Bound states of a waveguide link with two leads

· · · A · ·
· B C D E ·
· F G H I J
← K · · L M
· · · · ↓ ·

A to M are unit squares. Each arrow continues its row or column to infinity. With hard walls, bound the eigenvalues λₙ of −∇² below the continuum.

Bounds are rounded outwards (lower ones down, upper ones up). Gaps and binding energies come from the printed numbers.

The leads are 1 wide, so the continuum's edge is π² = 9.869604. Cutting off the leads and separating these pieces, with Neumann conditions on all sides that aren't entirely wall, can only lower any level that lies below the edge:

piece | size | hard on | levels/π²
A | 1×1 | left, right, top | too high: 1 + (1/2)² = 5/4
BFK | 1×3 | bottom, top | 0 + (1/3)² = 1/9; 0 + (2/3)² = 4/9; too high: 0 + 1 = 1
CG | 1×2 | bottom, top | 0 + (1/2)² = 1/4; too high: 0 + 1 = 1
DH | 1×2 | bottom | 0 + (1/4)² = 1/16; 0 + (3/4)² = 9/16; too high: 1 + (1/4)² = 17/16
EIL | 1×3 | top | 0 + (1/6)² = 1/36; 0 + (1/2)² = 1/4; 0 + (5/6)² = 25/36; too high: 1 + (1/6)² = 37/36
JM | 1×2 | right, bottom, top | (1/2)² + (1/2)² = 1/2; too high: (1/2)² + 1 = 5/4

With nine values below 1, at most nine levels lie there. Hard walls around BCDFGH (3×2, with 13/36 and 25/36) and IJLM (2×2, with 1/2) prove at least three.

Cut each lead off. A hard wall at the cut raises the levels. A Robin wall with the coefficient κ = √(t − ε), where t is that lead's threshold, can only lower any level that lies below the energy ε. With ε at the edge, finite elements (Lehmann–Goerisch from below, Ritz from above) bracket the count:

lead kept, in widths | Robin levels ≥ | hard levels ≤ | count | time
0 | 2.709, 3.832, 4.956, 7.263, 8.409, 9.014, 9.713, 11.32 | 2.729, 4.019, 5.211, 7.708, 9.029, 10.26 | 5 to 7 | 0.4 s
1/2 | 2.720, 3.935, 5.080, 7.493, 8.868, 9.062, 9.811, 11.12 | 2.722, 3.950, 5.106, 7.570, 9.009, 9.567, 10.73 | 6 to 7 | 0.4 s
3/2 | 2.720, 3.942, 5.092, 7.530, 8.967, 9.153, 9.832, 10.63 | 2.721, 3.943, 5.094, 7.534, 8.986, 9.242, 10.15 | 6 to 7 | 0.5 s

Putting ε at each level gives the lower bounds below, and trial tails that decay at the rate κ give the upper ones. Binding is the edge minus the upper bound.

n | κ | lower | upper | binding/edge | gap/binding
1 | 2.673 | 2.72068 | 2.72071 | 72.4% | 0.00042%
2 | 2.434 | 3.94218 | 3.94223 | 60.1% | 0.00084%
3 | 2.185 | 5.09284 | 5.09287 | 48.4% | 0.00063%
4 | 1.528 | 7.53202 | 7.53212 | 23.7% | 0.0043%
5 | 0.9444 | 8.97710 | 8.97738 | 9.04% | 0.031%
6 | 0.8235 | 9.19088 | 9.19123 | 6.87% | 0.052%
7 | 0.09205 | 9.86087 | 9.86112 | 0.086% | 2.9%

So exactly seven levels lie below the edge, and the hard walls miss one. The maps give the trial probabilities in percent (uncertified), with the sign of ψ, or ± where both signs matter.

n = 1, with under 1% in the leads:
 ·  ·  1  ·  ·
 3 14 23  7  ·
 3 14 19 12  1
<1  ·  ·  2  1

n = 2, with under 1% in the leads:
  ·   ·  <1   ·   ·
 −6 −11  ±2  +3   ·
 −7 −12  ±2 +25 +10
 <1   ·   · +13  +9

n = 3, with 1% in the leads:
  ·   ·  +1   ·   ·
 −8  −6 +15  +5   ·
−12  −7  +7  ±7  −8
 −1   ·   · −12 −10

n = 4, with 2% in the leads:
  ·   ·  <1   ·   ·
 +5  −9  ±9 +11   ·
+17  ±6  ±6 +15  −2
 +5   ·   ·  −6  −7

n = 5, with 4% in the leads:
  ·   ·  +9   ·   ·
 +1  ±2 +30  +5   ·
 +4 −10 −15  −8  <1
 +6   ·   ·  +3  +3

n = 6, with 19% in the leads (rounding makes the sum 99%):
  ·   ·  <1   ·   ·
−11  −9  ±2  −3   ·
±10  ±5  +8  −2  <1
+29   ·   ·  +1  <1

n = 7, with 80% in the leads:
 ·  · <1  ·  ·
<1 −1 ±1 <1  ·
<1 <1 +1 ±1 −6
−1  ·  · +8 ±1